Which excitation classes a density-matrix bound needs: carbon suboxide (C₃O₂) with C1–C2 at 2.5 Å, (8e, 8o)

The model geometry is linear, with these bond lengths in Å: C1–O1, C3–O2 1.16; C1–C2, C2–C3 1.27. From there C1–C2 is set to 2.5 Å, the pieces moving rigidly. H is the Coulomb Hamiltonian of 8 electrons in the 8 natural orbitals of a ¹A₁ CASSCF/def2-SVP solution, with 13 inner orbitals (9 a₁, 2 b₁, 2 b₂) kept full. This finite model is defined by its integrals in double precision, and its lower bounds say nothing about the continuum.

Orbitals (C2v labels; main atomic weights):
1 (a₁): σ(C1–O1); O1 2p 64%, C1 2s 21%
2 (a₁): σ(C1–C2); C1 2s 45%, C1 2p 38%
3 (b₁), 4 (b₂): π(C1–O1); O1 2p 71%, C1 2p 28%
5 (b₁), 6 (b₂): π*(C1–O1); C1 2p 67%, O1 2p 27%
7 (a₁): σ*(C1–C2); C2 2p 42%, C2 2s 20%, non-valence 23%
8 (a₁): σ*(C1–O1); C1 2p 35%, O1 2p 18%, C1 2s 17%, non-valence 13%

The determinant Φ with occupations |22220000⟩ lies at −262.7361 hartree. E is H's lowest singlet eigenvalue, in millihartree (mEh) from there, and −E will be called the correlation energy. If operators are sorted by whether each index is filled or empty in Φ, which classes tighten the lower bound?

Energy bounds are rounded outwards (lower ones down, upper ones up). The gaps and percentages that follow come from the printed numbers.

⟨H⟩ is linear in the one- and two-electron density matrices (the moments), so its minimum under conditions that every state obeys is a lower bound, here certified in interval arithmetic. The minimizing moments are called the optimum. With annihilators a, occupations n = a†a and their total N, ⟨B†B⟩ ≥ 0 for any linear combination B of monomials aa (D), a†a† (Q) or a†a (G). For aaa (T1) or a†aa (T2), the three-electron terms cancel in ⟨B†B + BB†⟩ ≥ 0. The moments are spin-invariant, and obey the sum rules ⟨X(N − 8)⟩ = ⟨XS_z⟩ = 0 for X = 1 or a†a.

Full CI (492 ¹A₁ functions) gives a state Ψ with the leading weights |22220000⟩ 0.916, |22111100⟩ 0.016, |20220020⟩ 0.016, |22022000⟩ 0.012, |22200200⟩ 0.012, |12121001⟩ 0.0052 and occupations 1.979, 1.954, 1.945, 1.945, 0.057, 0.057, 0.041, 0.022. Ψ proves E ≤ −165.360 and is numerically exact, so a lower bound's gap to that is its own slack. DQG gives E ≥ −184.54 in 0.2 s, a gap of 19.18 mEh, or 12% of the correlation energy.

Write o for an annihilator on the filled orbitals 1, 2, 3 and 4, and v for one on the empty 5, 6, 7 and 8. The column Φ has ⟨B†B⟩, or ⟨B†B + BB†⟩, in Φ for a monomial B on distinct spin orbitals. Moments are uncertified. Barring one class of monomials from the B of DQG gives:
class | monomials | Φ | E ≥ without it | factor on the gap
oo (D) | C(8,2) = 28 | 1 | −191.1 | ×1.34
ov (D) | 8×8 = 64 | 0 | −186.3 | ×1.09
vv (D) | C(8,2) = 28 | 0 | −191.4 | ×1.36
o†o† (Q) | C(8,2) = 28 | 0 | −191.9 | ×1.38
o†v† (Q) | 8×8 = 64 | 0 | −185.7 | ×1.06
v†v† (Q) | C(8,2) = 28 | 1 | −191.5 | ×1.36
o†o (G) | 8×8 = 64 | 0 | −531 | ×19.1
o†v (G) | 8×8 = 64 | 0 | −1078 | ×47.6
v†o (G) | 8×8 = 64 | 1 | −1069 | ×47.1
v†v (G) | 8×8 = 64 | 0 | −347.6 | ×9.50

Without vv, the optimum violates D, for example on orbitals 2 [σ(C1–C2)], 5 [π*(C1–O1)] and 7 [σ*(C1–C2)]. Take B₁ = a₂↓a₂↑, B₂ = a₇↓a₇↑ and B₃ = a₅↓a₅↑.
rounded mean of | Ψ | optimum
B₁†B₁ = n₂↑n₂↓ | 0.973 | 0.964
B₂†B₂ = n₇↑n₇↓ | 0.017 | 0.017
B₃†B₃ = n₅↑n₅↓ | 0.015 | 0.016
B₁†B₂ = a†₂↑a†₂↓a₇↓a₇↑ | −0.128 | −0.145
B₁†B₃ = a†₂↑a†₂↓a₅↓a₅↑ | −0.026 | −0.064
B₂†B₃ = a†₇↑a†₇↓a₅↓a₅↑ | 0.004 | −0.008
For B = B₁ + 4B₂ + 3B₃, the last column gives ⟨B†B⟩ = 0.964 + 16×0.017 + 9×0.016 − 8×0.145 − 6×0.064 − 24×0.008 = −0.356, against 0.296 in Ψ.

Without o†o†, the optimum violates Q, for example on orbitals 3 [π(C1–O1)] and 5 [π*(C1–O1)]. Take B₁ = a†₅↑a†₅↓ and B₂ = a†₃↑a†₃↓.
rounded mean of | Ψ | optimum
B₁†B₁ = (1−n₅↑)(1−n₅↓) = 1 − n₅↑ − n₅↓ + n₅↑n₅↓ | 0.958 | 0.959
B₂†B₂ = (1−n₃↑)(1−n₃↓) = 1 − n₃↑ − n₃↓ + n₃↑n₃↓ | 0.014 | 0.012
B₁†B₂ = a₅↓a₅↑a†₃↑a†₃↓ = a†₃↑a†₃↓a₅↓a₅↑ | −0.112 | −0.130
In the last column the cross term's size exceeds the Cauchy–Schwarz limit √(0.959×0.012) = 0.107. For B = B₁ + 6B₂, ⟨B†B⟩ = 0.959 + 36×0.012 − 12×0.130 = −0.169, against 0.118 in Ψ.

Without o†v, the optimum violates G, for example on orbitals 3, 4 [π(C1–O1)] and 5, 6 [π*(C1–O1)]. Take B₁ = a†₆↑a₄↑, B₂ = a†₆↓a₄↓ and B₃ = a†₃↑a₅↑.
rounded mean of | Ψ | optimum
B₁†B₁ = n₄↑(1−n₆↑) = n₄↑ − n₄↑n₆↑ | 0.970 | 0.861
B₂†B₂ = n₄↓(1−n₆↓) = n₄↓ − n₄↓n₆↓ | 0.970 | 0.861
B₃†B₃ = (1−n₃↑)n₅↑ = n₅↑ − n₃↑n₅↑ | 0.026 | 0.138
B₁†B₂ = a†₄↑a₆↑a†₆↓a₄↓ = −a†₄↑a†₆↓a₆↑a₄↓ | 0.011 | 0.007
B₁†B₃ = a†₄↑a₆↑a†₃↑a₅↑ = a†₃↑a†₄↑a₆↑a₅↑ | −0.050 | −0.334
B₂†B₃ = a†₄↓a₆↓a†₃↑a₅↑ = a†₃↑a†₄↓a₆↓a₅↑ | −0.075 | −0.334
For B = B₁ + B₂ + 2B₃, the last column gives ⟨B†B⟩ = 0.861 + 0.861 + 4×0.138 + 2×0.007 − 4×0.334 − 4×0.334 = −0.384, against 1.566 in Ψ.

Now add one three-index class to DQG. An eigenvalue is the least value of a condition's mean square over B with coefficients of norm 1, here at the DQG optimum (– if above −10⁻⁵).
class | monomials | Φ | eigenvalue | E ≥ | gap closed
ooo (T1) | C(8,3) = 56 | 1 | – | −184.54 | 0%
oov (T1) | C(8,2)×8 = 224 | 0 | −0.0073 | −179.91 | 24%
ovv (T1) | 8×C(8,2) = 224 | 0 | −0.0073 | −181.00 | 18%
vvv (T1) | C(8,3) = 56 | 1 | – | −184.54 | 0%
o†oo (T2) | 8×C(8,2) = 224 | 0 | −0.0021 | −184.31 | 1.2%
o†ov (T2) | 8×8×8 = 512 | 0 | −0.0065 | −180.72 | 20%
o†vv (T2) | 8×C(8,2) = 224 | 1 | – | −184.54 | 0%
v†oo (T2) | 8×C(8,2) = 224 | 1 | – | −184.54 | 0%
v†ov (T2) | 8×8×8 = 512 | 0 | −0.0050 | −180.65 | 20%
v†vv (T2) | 8×C(8,2) = 224 | 0 | −0.00078 | −184.53 | 0.1%

Within oov, the DQG optimum violates T1, for example on orbitals 3 [π(C1–O1)] and 5 [π*(C1–O1)]. For B = a₅↑a₃↓a₃↑ (braces are anticommutators), {B†, B} = n₃↑n₃↓n₅↑ + (1−n₃↑)(1−n₃↓)(1−n₅↑) = 1 − n₃↑ − n₃↓ − n₅↑ + n₃↑n₃↓ + n₃↑n₅↑ + n₃↓n₅↑ has the mean 0.0019 in Ψ, but −0.0012 in that optimum. Alone, this inequality gains next to nothing.

Two classes in the same B also bring their cross terms. The best six of the 21 pairs within T1 or T2:
pair | their separate shares | E ≥ | gap closed
oov with vvv | 24% and 0% | −176.45 | 42%
oov with ovv | 24% and 18% | −176.79 | 40%
o†ov with v†vv | 20% and 0.1% | −177.17 | 38%
o†ov with v†oo | 20% and 0% | −177.29 | 38%
o†ov with v†ov | 20% and 20% | −177.33 | 38%
o†oo with v†ov | 1.2% and 20% | −177.59 | 36%

Across oov and vvv, the DQG optimum violates T1, for example on orbitals 1 [σ(C1–O1)], 2 [σ(C1–C2)], 7 [σ*(C1–C2)] and 8 [σ*(C1–O1)]. Take B₁ = a₈↑a₇↓a₇↑, B₂ = a₈↑a₂↓a₂↑ and B₃ = a₈↑a₂↓a₁↑.
rounded mean of | Ψ | DQG
{B₁†, B₁} = n₇↑n₇↓n₈↑ + (1−n₇↑)(1−n₇↓)(1−n₈↑) = 1 − n₇↑ − n₇↓ − n₈↑ + n₇↑n₇↓ + n₇↑n₈↑ + n₇↓n₈↑ | 0.9667 | 0.9666
{B₂†, B₂} = n₂↑n₂↓n₈↑ + (1−n₂↑)(1−n₂↓)(1−n₈↑) | 0.0268 | 0.0258
{B₃†, B₃} = n₁↑n₂↓n₈↑ + (1−n₁↑)(1−n₂↓)(1−n₈↑) | 0.0029 | 0.0020
{B₁†, B₂} = [n₈↑ + (1−n₈↑)]a†₇↑a†₇↓a₂↓a₂↑ = a†₇↑a†₇↓a₂↓a₂↑ | −0.1281 | −0.1429
{B₁†, B₃} = [n₈↑ + (1−n₈↑)]a†₇↑a†₇↓a₂↓a₁↑ = a†₇↑a†₇↓a₂↓a₁↑ | 0.0086 | −0.0117
{B₂†, B₃} = [n₂↓n₈↑ − (1−n₂↓)(1−n₈↑)]a†₂↑a₁↑ = −(1 − n₂↓ − n₈↑)a†₂↑a₁↑ | −0.0051 | −0.0052
For B = B₁ + 5B₂ + 6B₃, the last column gives ⟨B†B + BB†⟩ = 0.9666 + 25×0.0258 + 36×0.0020 − 10×0.1429 − 12×0.0117 − 60×0.0052 = −0.1978, against 0.2573 in Ψ. Alone, this 3×3 block gives E ≥ −184.17, closing 1.9% of the gap.

Across o†ov and v†vv, the DQG optimum violates T2, for example on orbitals 2 [σ(C1–C2)], 3 [π(C1–O1)], 5 [π*(C1–O1)], 7 [σ*(C1–C2)] and 8 [σ*(C1–O1)]. Take B₁ = a†₅↓a₈↑a₇↑ and B₂ = a†₃↓a₇↑a₂↑.
rounded mean of | Ψ | DQG
{B₁†, B₁} = (1−n₅↓)n₇↑n₈↑ + n₅↓(1−n₇↑)(1−n₈↑) = n₅↓ − n₅↓n₇↑ − n₅↓n₈↑ + n₇↑n₈↑ | 0.0240 | 0.0261
{B₂†, B₂} = n₂↑(1−n₃↓)n₇↑ + (1−n₂↑)n₃↓(1−n₇↑) | 0.0042 | −0.0006
{B₁†, B₂} = −[n₇↑ + (1−n₇↑)]a†₃↓a†₈↑a₅↓a₂↑ = −a†₃↓a†₈↑a₅↓a₂↑ | 0.0050 | 0.0074
The last column's −0.0006 for B₂ is already impossible, and the cross term makes it worse. For B = B₁ − 3B₂, ⟨B†B + BB†⟩ = 0.0261 − 9×0.0006 − 6×0.0074 = −0.0237, against 0.0318 in Ψ. Alone, this 2×2 block gives E ≥ −184.47, closing 0.4% of the gap.

From the best pair, classes are added according to the eigenvalue that they expose at the last optimum.
added | eigenvalue | spin-adapted operators | E ≥ | gap over −E | DQG gap closed | seconds
oov, vvv | −0.010 | 112 | −176.45 | 6.7% | 42% | 0.3
ovv | −0.0043 | 200 | −172.93 | 4.6% | 61% | 0.6
ooo | −0.0014 | 224 | −171.92 | 4.0% | 66% | 0.6
o†ov | −0.00040 | 416 | −171.88 | 3.9% | 66% | 0.8
v†vv | −0.00051 | 504 | −171.41 | 3.7% | 68% | 0.7
v†oo | −0.00077 | 592 | −170.27 | 3.0% | 74% | 0.8
v†ov | −0.00093 | 784 | −168.97 | 2.2% | 81% | 1.4
o†oo | −0.00096 | 872 | −167.037 | 1.0% | 91% | 2.1
o†vv | −0.00026 | 960 | −166.379 | 0.62% | 95% | 2.7

With 12% of the operators, oov and vvv bring 45% of what all of T1 and T2 bring.